Seven quantum particles joined as a network of 15 bonds: bounds from springs

Seven distinguishable particles of mass 1, except that numbers 1 and 6 have mass 10, move in the two-dimensional continuum at zero total momentum. They are bonded along 12, 14, 15, 17, 24, 27, 35, 36, 37, 45, 46, 47, 56, 57, 67, and H = Σpᵢ²/2mᵢ + Σ_bonds v(r), with ħ = 1. Bound the ground-state energy E for v = −1/√r and v = r.

Bounds are rounded outwards (lower ones down, upper ones up), and the constants in their formulas in the safe direction. Percentages come from the printed numbers.

If the kinetic energy is at least Σap², with each p conjugate to its bond, then E is at least the sum of the lowest levels e(a) of ap² + v. The naive split divides each particle's 1/2m equally among its bonds. Any springs kr²/2 on the bonds give a split that wastes nothing: if their ground state has ⟨r²⟩ = D on a bond, then a = kD²/2 and p = Σₗ⟨rₗ·r⟩pₗ/⟨r²⟩ (optimized Hall–Post). In the tables D, a and e are rounded down in turn, and sums count each bond of a row. For k = 1 the normal modes' z = ω² solve (10z³ − 94z² + 205z − 62)(10z³ − 134z² + 535z − 600) = 0, and are 0.359, 1.89, 2.74, 4.58, 6.30, 6.93, so Σω = ΣD ≈ 10.91.
bonds | naive a | D | a
12, 36 | 1/80 + 1/6 = 43/240 | 0.68953 | 0.23772
14, 56 | 1/80 + 1/10 = 9/80 | 0.57855 | 0.16736
15, 46 | 1/80 + 1/10 = 9/80 | 0.59166 | 0.17503
17, 67 | 1/80 + 1/12 = 23/240 | 0.55208 | 0.15239
24, 35 | 1/6 + 1/10 = 4/15 | 0.92596 | 0.42870
27, 37 | 1/6 + 1/12 = 1/4 | 0.90901 | 0.41314
45 | 1/10 + 1/10 = 1/5 | 0.83266 | 0.34666
47, 57 | 1/10 + 1/12 = 11/60 | 0.79284 | 0.31429

For v = −1/√r, scaling gives e(a) ≥ −0.645655/a^(1/3). The best springs obey k ∝ 1/D^(5/4), solved by iteration (0.05 s) and rounded.
bond | naive e | e at k = 1 | tuned k | D | a | e
12 (×2) | −1.146 | −1.0423 | 0.62 | 0.9290 | 0.2675 | −1.0021
14 (×2) | −1.338 | −1.1717 | 0.94 | 0.6655 | 0.2081 | −1.0896
15 (×2) | −1.338 | −1.1543 | 0.92 | 0.6768 | 0.2107 | −1.0851
17 (×2) | −1.411 | −1.2088 | 1 | 0.6313 | 0.1992 | −1.1056
24 (×2) | −1.004 | −0.8563 | 0.41 | 1.2782 | 0.3349 | −0.9298
27 (×2) | −1.025 | −0.8669 | 0.43 | 1.2495 | 0.3356 | −0.9291
45 | −1.105 | −0.9192 | 0.55 | 1.0159 | 0.2838 | −0.9825
47 (×2) | −1.137 | −0.9497 | 0.58 | 0.9719 | 0.2739 | −0.9942
Summing over bonds gives E ≥ −17.903 (naive), −15.4192 (k = 1) and −15.2535 (tuned k). Parabolas α + 0.728 kr²/2 that touch v lie above it, so envelope theory gives Σα + Σω ≤ −18.600 + 8.721 × √0.728, and E ≤ −11.158. A Gaussian with variances sD has ⟨H⟩ ≤ 2.1801/s − 15.954/s^(1/4), so E ≤ −14.634 at s = 0.447. Write it as exp(−ρ²/4s). Any function of this hyperradius ρ sees at most −0.72670∇² − 28.897/√ρ in 12 dimensions, the operator that reproduces those terms, so E ≤ −14.753.
Thus −15.2535 ≤ E ≤ −14.753. Relative to the best upper bound, the three splits fall short by 21%, 4.5% and 3.4%, and the envelope misses by 24%. Tuning the springs closes 25% of the gap left at k = 1.

For v = r, scaling gives e(a) ≥ 1.73721 a^(1/3). The best springs obey k ∝ 1/√D, solved by iteration (0.06 s) and rounded.
bond | naive e | e at k = 1 | tuned k | D | a | e
12 (×2) | 0.979 | 1.07615 | 0.88 | 0.75389 | 0.25007 | 1.09447
14 (×2) | 0.838 | 0.95734 | 0.98 | 0.60878 | 0.18160 | 0.98376
15 (×2) | 0.838 | 0.97175 | 0.97 | 0.62187 | 0.18756 | 0.99441
17 (×2) | 0.794 | 0.92790 | 1 | 0.57978 | 0.16807 | 0.95869
24 (×2) | 1.118 | 1.30989 | 0.75 | 1.02995 | 0.39779 | 1.27762
27 (×2) | 1.094 | 1.29385 | 0.76 | 1.00936 | 0.38714 | 1.26612
45 | 1.015 | 1.22035 | 0.8 | 0.89812 | 0.32264 | 1.19149
47 (×2) | 0.986 | 1.18112 | 0.82 | 0.85602 | 0.30043 | 1.16350
Summing over bonds gives E ≥ 14.309 (naive), 16.65635 (k = 1) and 16.66863 (tuned k). Parabolas α + 1.44 kr²/2 that touch v lie above it, so envelope theory gives Σα + Σω ≤ 6.029 + 10.088 × √1.44, and E ≤ 18.135. A Gaussian with variances sD has ⟨H⟩ ≤ 2.5220/s + 16.587 √s, so E ≤ 16.732 at s = 0.452. Functions of its hyperradius see at most −0.84067∇² + 4.8890 ρ in 12 dimensions, so E ≤ 16.717.
Thus 16.66863 ≤ E ≤ 16.717. Relative to the best upper bound, the three splits fall short by 14%, 0.36% and 0.29%, and the envelope misses by 8.5%. Tuning the springs closes 20% of the gap left at k = 1.